Electron capture from hydrogen (n = 2) into Al¹²⁺ (n = 17)

An electron in ℝ³ has H = −½Δ − 13/r_A − 1/r_B in atomic units, with A and B fixed R apart. In ξ = (r_A+r_B)/R and η = (r_B−r_A)/R, the level 18wσ of AlH¹³⁺ has axial angular momentum m = 0, no node in ξ and 17 nodes in η, and 19xσ has one more in η (the names are those of the united atom). How close do their energies E come for 60 ≤ R ≤ 80?

Bounds are rounded outwards (lower ones down, upper ones up). Percentages and the tables' bounds on the gap come from the printed numbers.

A's n = 17 parabolic state with n₁ = 0, n₂ = 16 has E ≈ −0.2924 − 1/R − 408/(13R²) − 1067/R³, and B's n = 2 state with n₂ = 1 has E ≈ −1/8 − 13/R − 39/R² − 78/R³. To order 1/R these uncertified curves meet at 12/(387/2312) = 71.7, and with all their terms at 71.2. Their combinations have 16 + 1 = 17 or 18 nodes in η.

With E = −2p²/R², 2r_Ar_B(H−E) is the sum of X = −∂(ξ²−1)∂ + p²(ξ²−1) − 14Rξ on ξ > 1 and Y = −∂(1−η²)∂ + p²(1−η²) − 12Rη on |η| < 1. Both levels use X's lowest eigenvalue α, with Y's 18th or 19th β. Those never coincide, so 18wσ and 19xσ can't cross. As α + β grows with p and vanishes at a level, the level is above a trial energy exactly when α + β > 0 there. On Laguerre and Legendre series, X and Y are diagonal plus a sum of squares. Dropping the squares beyond a cut gives exact floors under α and β, and zeroing the coefficients beyond it gives ceilings.
At R = 69.91 and p = 27.965, 18wσ has α ≤ −942.78 and β ≤ 942.69, so α + β ≤ −0.09, and 19xσ has α ≥ −942.8 and β ≥ 942.9, so α + β ≥ 0.1. In Y, 782.0(1−η²) − 838.9η crests at η = −0.54 with the value 1007.0, 64.3 above 18wσ's β ≈ 942.7, so the electron has to tunnel from B to A.

At 69.91, cuts at N Laguerre and L Legendre terms give:
N | L | 18wσ | 19xσ | apart by at least | time
3 | 35 | [−0.686, −0.314] | [−0.657, −0.288] | overlap | 40 ms
3 | 38 | [−0.510, −0.319] | [−0.443, −0.302] | overlap | 40 ms
4 | 41 | [−0.361, −0.319] | [−0.325, −0.313] | overlap | 40 ms
4 | 45 | [−0.3214, −0.3200] | [−0.3201, −0.3195] | overlap | 40 ms
4 | 49 | [−0.320154, −0.320110] | [−0.319920, −0.319876] | 0.00019 | 50 ms
5 | 53 | [−0.320114, −0.320112] | [−0.319880, −0.319878] | 0.000232 | 50 ms

From 60 to 80 the two trade places. The last column has each one's probability (uncertified) of being on B's side of the crest in Y's potential.
R | 18wσ | 19xσ | gap ≤ | on B
60 | [−0.355, −0.354] | [−0.333, −0.332] | 0.023 | 0.98, 0.05
69.6 | [−0.32094, −0.32093] | [−0.32024, −0.32023] | 0.00071 | 0.96, 0.04
69.8 | [−0.32038, −0.32037] | [−0.32004, −0.32003] | 0.00035 | 0.84, 0.16
69.91 | [−0.3201130, −0.3201129] | [−0.3198790, −0.3198789] | 0.000235 | 0.49, 0.51
70 | [−0.31998, −0.31997] | [−0.31968, −0.31967] | 0.00031 | 0.18, 0.82
70.2 | [−0.31978, −0.31977] | [−0.31913, −0.31912] | 0.00066 | 0.03, 0.97
80 | [−0.314, −0.313] | [−0.295, −0.294] | 0.020 | <0.01, >0.99

A table says nothing between its rows, but the product RE falls as R grows, by the virial theorem. So on a stretch [x, y] the gap is at least (y × 19xσ's floor at y − x × 18wσ's ceiling at x)/y. For instance,
on [75.6, 80], (75.6×0.316 − 80×0.295)/80 ≥ 0.00362;
on [73.1, 75.6], (73.1×0.317 − 75.6×0.305)/75.6 ≥ 0.00151;
on [71.7, 73.1], (71.7×0.3185 − 73.1×0.3111)/73.1 ≥ 0.00130;
on [69.915, 69.939], (69.915×0.320103 − 69.939×0.319821)/69.939 ≥ 0.000172;
on [69.891, 69.915], (69.891×0.320151 − 69.915×0.31987)/69.915 ≥ 0.000171;
on [69.863, 69.891], (69.863×0.320213 − 69.891×0.319913)/69.891 ≥ 0.000171;
on [63.7, 66.8], (63.7×0.3403 − 66.8×0.3229)/66.8 ≥ 0.00160;
on [60, 63.7], (60×0.354 − 63.7×0.327)/63.7 ≥ 0.00643.
23 stretches prove a gap of at least 0.000150, 37 stretches (2.9 s) prove 0.000215, and 68 stretches (4.0 s) prove 0.000230. So the least gap is in [0.000230, 0.000235], which fixes it to 2.2%; its top end is 0.19% of hydrogen's n = 2 binding energy.

The slopes of the two series differ by 12/R² + 15.2/R³ − 2967/R⁴ = 0.00238 at R = 69.9. With that, Landau–Zener theory (no bound) gives even odds of capture in one passage at the radial speed π(0.000235)²/(2 ln 2 × 0.00238) = 5.3×10⁻⁵.